Bounding an observable with 2-RDM conditions: 6 electrons in 6 orbitals of the molecule CN=S with its C–N bond stretched to 2.95 Å

The molecule CH₃NS (SMILES CN=S), with its C–N bond stretched from 1.42 to 2.95 Å. Bond lengths in Å: N–S 1.55. We keep 6 electrons in 6 localized RHF/6-31G* orbitals, and freeze the other 26. Filled in the mean field: 1 = σ(N–S), 2 = σ(C–N), 3 = π(N–S). Empty: 4 = π*(N–S), 5 = σ*(C–N–S), 6 = σ*(N–S).

H = Σ h_pq E_pq + ½ Σ (pq|rs)(E_pq E_rs − δ_qr E_ps), where E_pq = a_p†a_q + b_p†b_q, and a and b annihilate up and down electrons. Our bounds are for this finite model, defined by these rounded integrals, with h_pq = h_qp, (pq|rs) = (qp|rs) = (rs|pq) and all others zero. Repulsion integrals under 6 were replaced by their mean field. All energies are in millihartree.
h11 = −3517, h22 = −2268, h33 = −2470, h44 = −2412, h55 = −1777, h66 = −2208, h12 = −59, h15 = −34, h16 = −319, h25 = 605, h26 = −31, h34 = −373, h56 = 19
(11|11) = 770, (11|22) = 427, (11|33) = 493, (11|44) = 511, (11|55) = 334, (11|66) = 598, (22|22) = 440, (22|33) = 325, (22|44) = 386, (22|55) = 384, (22|66) = 368, (33|33) = 433, (33|44) = 439, (33|55) = 273, (33|66) = 440, (44|44) = 509, (44|55) = 313, (44|66) = 466, (55|55) = 405, (55|66) = 304, (66|66) = 531
(12|12) = 34, (13|13) = 51, (14|14) = 24, (15|15) = 13, (16|16) = 137, (23|23) = 9, (24|24) = 14, (25|25) = 157, (26|26) = 15, (34|34) = 138, (35|35) = 6, (36|36) = 26, (45|45) = 10, (46|46) = 29, (56|56) = 14
(11|12) = 10, (11|15) = 13, (11|16) = 98, (11|25) = −164, (11|26) = 12, (11|34) = 84, (11|56) = 8, (22|12) = 16, (22|16) = 96, (22|25) = −82, (22|34) = 108, (33|15) = 7, (33|16) = 19, (33|25) = −106, (33|26) = 6, (33|34) = 19, (44|12) = 7, (44|15) = 7, (44|16) = 82, (44|25) = −147, (44|26) = 6, (44|34) = 94, (44|56) = 8, (55|12) = 6, (55|16) = 57, (55|25) = 11, (55|34) = 63, (66|12) = 7, (66|15) = 10, (66|16) = 59, (66|25) = −136, (66|26) = 9, (66|34) = 43, (66|56) = 7
(12|15) = −17, (12|16) = 7, (12|25) = −7, (12|26) = 16, (12|56) = −18, (13|14) = 18, (13|36) = −7, (13|46) = 33, (14|36) = 18, (14|46) = 16, (15|25) = −6, (15|26) = −12, (15|56) = 10, (16|25) = −63, (16|34) = 104, (16|56) = 6, (23|24) = 10, (23|45) = −8, (24|35) = −7, (24|45) = −11, (25|34) = −63, (26|56) = −10

We want two-sided bounds on A = d1, the probability that σ(N–S) is doubly occupied, in the lowest singlet. Which conditions matter for it? The variational 2-RDM (two-electron reduced density matrix) lower bound, or bootstrap, is a semidefinite program. Its unknowns are the one- and two-body moments (expectation values), and it minimizes ⟨H⟩ under conditions that the true state meets. The moments that it finds, the minimizer, need not be those of any state. They can be taken real, and averaged over spin rotations and the changes of orbitals' signs that leave H unchanged. We start with the sum rules ⟨N⟩ = 6, ⟨E_pq N⟩ = 6⟨E_pq⟩ and ⟨S²⟩ = 0, and with ⟨O†O⟩ ≥ 0 for every O that removes two electrons (the P condition), adds two (Q) or moves one (G). To bound A, we minimize ⟨A⟩ or ⟨−A⟩ instead, with the ceiling ⟨H⟩ ≤ −10206.27, which is just above the energy of CI with a fixed number of electrons in each group of orbitals (2 in {1,6}, 2 in {2,5}, 2 in {3,4}). We build several such CI states with the help of the exact eigenvector, and pick one with a small error. At each step we try further conditions, going on to larger ones, up to a limit, if none gains much. We shortlist them by their results, and from that list keep the cheapest that narrows the range at least three quarters as much as the best. Tables also give the gain in the energy bound.

For orbital 1, say, α1 = a1†a1, β1 = b1†b1, α1′ = 1 − α1, n1 = E11, m1 = 2 − n1, S1 is its spin, and z1, s1 and d1 project on zero, single and double occupation. A configuration lists the number of electrons in each orbital. We compare with a trial state, here the lowest singlet eigenvector, at −10207.696. Its main configurations, with their weights rounded down, are 222000 78.5%, 202020 10.2%, 220200 3.8%, 212010 1.8%, 211110 1.6%, 221100 1.0%. Numbers are computed in floating point unless they are called proved. Proved bounds are rounded outwards. Unproved energies and gains can be off by 1 in their last digit, as we round them so that they add up. Working uses the printed numbers, an expectation value given without working uses the unrounded moments, and a 0 may be a small number rounded.

The trial state has ⟨A⟩ = 0.9828. Adding λA to H, made Hermitian, would change its energy by λ⟨A⟩ − ½χλ² to second order, with χ = 0.0227 per hartree. So actual states with a small extra energy g can shift ⟨A⟩ by about √(2χg). P, Q and G bound the energy by −10216.075, which is g = 9.805 below the ceiling, and that suggests a range of ±0.0211. Diagonalizing H + λA for all λ shows that actual singlet states within that g shift it by −0.0282 and +0.0145 at most.

Step 1. The range is 0.9496 to 0.9970, a width of 0.0474. We always look at the end that is further from the trial state's value. Here that is the lower end, the minimizer of ⟨A⟩. We show a few of the moments, rounded, in units of 10⁻⁴. We mostly pick ones that differ a lot from the trial state's, or that A or a test below depends on.
moment | meaning | trial state | minimizer
d1 | σ(N–S) doubly occupied | 9828 | 9496
m1 | holes in σ(N–S) | 212 | 574
m1n6 | holes in σ(N–S) times electrons in σ*(N–S) | 285 | 698
m3n4 | holes in π(N–S) times electrons in π*(N–S) | 2284 | 2575
S4·S6 | spin correlation of π*(N–S) and σ*(N–S) | −46 | −195
E61 | an electron from σ(N–S) to σ*(N–S) | −196 | −379
E61E43 | electrons from σ(N–S) to σ*(N–S) and from π(N–S) to π*(N–S) | −1768 | −3095
Against the trial state, the minimizer changes the terms of H that move no electrons by +43.68. Among the others, it saves most on moving two electrons from σ(N–S) and π(N–S) to π*(N–S) and σ*(N–S) (−27.62).
With K = n4 + n5 + n6 electrons excited, ⟨K(K − 1)⟩/⟨K⟩ would be 1 for double excitations alone. It is 1.15 in the trial state and 1.39 in the minimizer, whose excitations come in larger bunches.

In the first two steps we search separately for broken equations ⟨[H, E_pq]⟩ = 0, and may reserve a numbered test for one of them, even if other kinds of test promise more. To find the other numbered tests, we scan thousands of simple inequalities at the minimizer, and pick a few that it breaks, favouring short ones with a large estimated gain.

(1) An eigenstate's energy doesn't change to first order when σ(N–S) is rotated into σ*(N–S), so ⟨[H, E61]⟩ = 0. We write out the commutator's largest terms, with the moments as plain numbers, and add the others last.
⟨[H, E61]⟩ = ⟨−176 m2 + 365 E43 + 1231 E61 + 104 n5 − 222 E52 + 148 n4 − 41 E61E43 + …⟩ = −176(0.2807) + 365(0.1332) + 1231(−0.0379) + 104(0.2756) − 222(0.1158) + 148(0.1617) − 41(−0.3095) + (−11.4) ≈ −19.26, which is impossible.

(2) X = α1′ + β1′ − α6 takes integer values, so X(X − 1) ≥ 0.
⟨½X(X − 1)⟩ = ⟨α6 + α1′β1′ − α1′α6 − β1′α6⟩ = 255 + 70 − 233 − 116 = −24, which is impossible. The trial state gives 8.1.

(3) X = n4 − m3, the electrons in π(N–S) and π*(N–S) less 2, takes integer values, so X² ≥ X.
⟨X⟩ = ⟨n4 − m3⟩ = 1617 − 1502 = 115
⟨X²⟩ = ⟨m3 + n4 + 2 z3 + 2 d4 − 2 m3n4⟩ = 1502 + 1617 + 2(525) + 2(499) − 2(2575) = 17
⟨½X(X − 1)⟩ = ½(17) − ½(115) = −49, which is impossible. The trial state gives 14.2.

Erdahl's T1 condition is ⟨O†O + OO†⟩ ≥ 0 for any sum O of products of three annihilators. The three-body terms cancel. T2 is like T1, but for products of a creator followed by two annihilators. Braces limit O to some orbitals. Three sets in braces give the orbitals for each of O's three factors. Doublet or quartet limits O to that spin. We can ask that a few orbitals have a positive reduced density matrix, with only the electron numbers and spins that the other orbitals can complete. Its higher moments are new unknowns, shared with any other condition on those orbitals. The Brillouin conditions are ⟨[H, E_pq]⟩ = 0, which holds in any eigenstate.
A condition's cost is its number of Lagrange multipliers: one for an equation or inequality, and r(r + 1)/2 for each spin block with r rows, which makes 2034 for P, Q and G.
To search for good orbitals for a type of condition, we estimate the gains of many choices for the end that we look at, solve with up to three of the most promising, and list the best for that end. Other candidates may just take the orbitals of a numbered test. In all we solve with 15 conditions, and list 8.
condition | cost | energy gain | least ⟨A⟩ | greatest ⟨A⟩ | width
(3) alone | 1 | 0.074 | 0.9501 | 0.9970 | 0.0469
(1) alone | 1 | 0.000 | 0.9498 | 0.9969 | 0.0471
Brillouin conditions | 15 | 0.000 | 0.9500 | 0.9968 | 0.0468
density matrix of {1,6} | 15 | 0.000 | 0.9505 | 0.9969 | 0.0464
T1 on {3,4,6} | 37 | 0.105 | 0.9513 | 0.9970 | 0.0457
quartet T2 on {1,4,6} | 45 | 0.228 | 0.9506 | 0.9968 | 0.0462
T1 on {3,4}{2,3,5}{2,4,5} | 181 | 2.264 | 0.9543 | 0.9956 | 0.0413
T2 on {2,3,4,5,6}†{5}{2,3,5} | 380 | 2.223 | 0.9537 | 0.9958 | 0.0421
The Brillouin conditions close 0% of the energy gap, and 1% of the range. We keep T1 on {3,4}{2,3,5}{2,4,5}.

Step 2. We look at the lower end, the minimizer of ⟨A⟩.
moment | meaning | trial state | minimizer
d1 | σ(N–S) doubly occupied | 9828 | 9543
d6 | σ*(N–S) doubly occupied | 43 | 113
m1 | holes in σ(N–S) | 212 | 529
S3·S6 | spin correlation of π(N–S) and σ*(N–S) | 25 | 89
E61E43 | electrons from σ(N–S) to σ*(N–S) and from π(N–S) to π*(N–S) | −1768 | −3043

(4) The spin of σ*(N–S) can't pair fully with σ(N–S) and π*(N–S) at once. They have spin j ≤ 1, and its product with a spin ½ is at least −(j + 1)/2. So S6·(S1 + S4) ≥ −s6.
⟨s6 + S1·S6 + S4·S6⟩ = 275 + (−178) + (−153) = −56, which is impossible. The trial state gives 25.8.

(5) The spin of π(N–S) can couple to σ*(N–S) only while that holds one electron, and S3·S6 is −¾ in a singlet and ¼ in a triplet. So S3·S6 ≤ ¼ s6.
⟨¼ s6 − S3·S6⟩ = ¼(275) − 89 = −20.25, which is impossible. The trial state gives 8.8.

We solve with 10 conditions, and list 7.
condition | cost | energy gain | least ⟨A⟩ | greatest ⟨A⟩ | width
(4) alone | 1 | 0.162 | 0.9547 | 0.9956 | 0.0409
(5) alone | 1 | 0.101 | 0.9546 | 0.9955 | 0.0409
density matrix of {3,6} | 15 | 0.101 | 0.9546 | 0.9955 | 0.0409
Brillouin conditions | 15 | 0.027 | 0.9547 | 0.9954 | 0.0407
density matrix of {1,3,6} | 105 | 0.288 | 0.9565 | 0.9951 | 0.0386
density matrix of {1,4,6} | 105 | 0.311 | 0.9562 | 0.9953 | 0.0391
T1 on {1,2,5,6} | 220 | 1.673 | 0.9589 | 0.9951 | 0.0362
We keep T1 on {1,2,5,6}.

Step 3. We look at the lower end, the minimizer of ⟨A⟩.
moment | meaning | trial state | minimizer
d1 | σ(N–S) doubly occupied | 9828 | 9589
m1 | holes in σ(N–S) | 212 | 477
n6 | electrons in σ*(N–S) | 222 | 478
m1n6 | holes in σ(N–S) times electrons in σ*(N–S) | 285 | 597
E61E43 | electrons from σ(N–S) to σ*(N–S) and from π(N–S) to π*(N–S) | −1768 | −2751

(6) This tests the amplitude for moving a pair from π(N–S) to π*(N–S) with the T1 operators u = a1b1a6, v = a3b3a6 and w = a4b4a6, writing (u,v) for ⟨u†v + vu†⟩.
(u,u) = ⟨α1β1α6 + α1′β1′α6′⟩ = ⟨α6 + α1′β1′ − α1′α6 − β1′α6⟩ = 239 + 66 − 198 − 100 = 7
(v,v) = ⟨α3β3α6 + α3′β3′α6′⟩ = ⟨α6 + α3′β3′ − α3′α6 − β3′α6⟩ = 239 + 486 − 79 − 130 = 516
(w,w) = ⟨α4β4α6 + α4′β4′α6′⟩ = ⟨1 − α4 − β4 − α6 + α4β4 + α4α6 + β4α6⟩ = 10000 − 760 − 760 − 239 + 492 + 38 + 134 = 8905
(u,v) = ⟨a3†b3†b1a1⟩ = 87
(u,w) = ⟨a4†b4†b1a1⟩ = −224
(v,w) = ⟨a4†b4†b3a3⟩ = −2037
For O = 10u − 5v − w, (O,O) = 100(7) + 25(516) + 8905 − 100(87) − 20(−224) + 10(−2037) = −2085, which is impossible. The trial state gives 766.

We solve with 19 conditions, and list 10. From a long list like this one we also drop some at random, but never the best of all for that end.
condition | cost | energy gain | least ⟨A⟩ | greatest ⟨A⟩ | width
Brillouin conditions | 15 | 0.007 | 0.9592 | 0.9949 | 0.0357
T1 on {6}{1,3,4}{1,3,4} | 51 | 0.071 | 0.9596 | 0.9950 | 0.0354
T1 on {1,3,4,6} | 220 | 0.358 | 0.9599 | 0.9947 | 0.0348
T2 on {3,4,5,6}†{1}{1,4,6} | 246 | 0.084 | 0.9591 | 0.9951 | 0.0360
density matrices of {1,3,6}, {1,4,6}, {2,3,5} and {2,4,5} | 420 | 0.273 | 0.9601 | 0.9943 | 0.0342
density matrix of {1,2,3,6} | 860 | 0.677 | 0.9613 | 0.9941 | 0.0328
T1 on {1,2,3,4,6} | 875 | 0.934 | 0.9610 | 0.9943 | 0.0333
T2 on {2,3,4,5,6}†{1,6}{1,4,5,6} | 2155 | 0.781 | 0.9611 | 0.9947 | 0.0336
all of T1 | 2695 | 1.925 | 0.9638 | 0.9934 | 0.0296
quartet T2 on {1,3,4,5,6}†{1,3,4,5,6}{2,3,4,5,6} | 2850 | 1.140 | 0.9628 | 0.9937 | 0.0309
We keep all of T1.

Step 4. We look at the lower end, the minimizer of ⟨A⟩.
moment | meaning | trial state | minimizer
d1 | σ(N–S) doubly occupied | 9828 | 9638
m1 | holes in σ(N–S) | 212 | 422
n6 | electrons in σ*(N–S) | 222 | 425
E61E43 | electrons from σ(N–S) to σ*(N–S) and from π(N–S) to π*(N–S) | −1768 | −2524
E61E52 | electrons from σ(N–S) to σ*(N–S) and from σ(C–N) to σ*(C–N–S) | 702 | 1130

A triangle inequality says that the probabilities of an occupation pattern on three spin orbitals and of its opposite have a nonnegative sum.
We solve with 16 conditions, and list 9.
condition | cost | energy gain | least ⟨A⟩ | greatest ⟨A⟩ | width
Brillouin conditions | 15 | 0.000 | 0.9641 | 0.9932 | 0.0291
all triangle inequalities | 440 | 0.000 | 0.9638 | 0.9934 | 0.0296
density matrix of {3,4,5,6} | 860 | 0.247 | 0.9650 | 0.9933 | 0.0283
T1 on {1,2,3,4,5} | 875 | 0.000 | 0.9638 | 0.9934 | 0.0296
quartet T2 on {2,3,4,5,6} | 1275 | 0.195 | 0.9649 | 0.9931 | 0.0282
density matrices of {1,2,3,4} and {3,4,5,6} | 1720 | 0.261 | 0.9651 | 0.9932 | 0.0281
T2 on {1,2,4,5,6}†{3,4}{2,3,5,6} | 3480 | 0.124 | 0.9647 | 0.9932 | 0.0285
quartet T2 | 4095 | 0.304 | 0.9654 | 0.9928 | 0.0274
T2 on {2,4,5,6}†{4,5,6}{1,2,3,4,5,6} | 7062 | 0.109 | 0.9646 | 0.9933 | 0.0287
We keep quartet T2.

Step 5. We look at the lower end, the minimizer of ⟨A⟩.
moment | meaning | trial state | minimizer
d1 | σ(N–S) doubly occupied | 9828 | 9654
m1 | holes in σ(N–S) | 212 | 405
n6 | electrons in σ*(N–S) | 222 | 409
E61E43 | electrons from σ(N–S) to σ*(N–S) and from π(N–S) to π*(N–S) | −1768 | −2538
E61E52 | electrons from σ(N–S) to σ*(N–S) and from σ(C–N) to σ*(C–N–S) | 702 | 995

T2′ extends T2 by letting each of its two squares add its own single annihilators, on any of the same orbitals, to O. Three-positivity is ⟨O†O⟩ ≥ 0 for every O with terms of degree one and three, with the three-body moments as new unknowns. The stability condition is ⟨[O†, [H, O]]⟩ ≥ 0 for every combination O of the E_pq, which keeps N and S and so can't lower the energy.
We solve with 13 conditions, and list 8.
condition | cost | energy gain | least ⟨A⟩ | greatest ⟨A⟩ | width
Brillouin conditions | 15 | 0.000 | 0.9657 | 0.9926 | 0.0269
all triangle inequalities | 440 | 0.000 | 0.9654 | 0.9928 | 0.0274
stability condition | 666 | 0.000 | 0.9654 | 0.9928 | 0.0274
three-positivity on {1,2,5} | 1094 | 0.000 | 0.9654 | 0.9928 | 0.0274
density matrices of {1,2,5,6} and {2,3,4,5} | 1720 | 0.466 | 0.9668 | 0.9921 | 0.0253
T2′ on {2,3,4,5} | 2928 | 0.079 | 0.9655 | 0.9926 | 0.0271
T2 on {1,2,4,5,6}†{2,5}{1,2,3,4,5} | 3870 | 0.123 | 0.9656 | 0.9926 | 0.0270
T2 on {1,2,3,4,5,6}†{2,3,4,5,6}{2,3,4,5,6} | 13155 | 0.414 | 0.9665 | 0.9924 | 0.0259
We keep the density matrices of {1,2,5,6} and {2,3,4,5}.

In one more step we solve with 6 conditions, but the one that we would keep narrows the range by only 2%. We stop without it.

For comparison, we add whole conditions to P, Q and G in place of ours.
condition | cost | energy gap | width | width with the Brillouin conditions too
all of T1 | 2695 | 2.517 | 0.0296 | 0.0292
all of T2′ | 30201 | 0.740 | 0.0205 | 0.0202

For the conditions that we kept, the Lagrange multipliers write A and −A as constants plus terms with nonnegative expectation values (sum-of-squares certificates, too long to print). Rounding them and the trial state, checking in exact arithmetic and rounding the result outwards proves 0.9667 ≤ ⟨A⟩ ≤ 0.9921.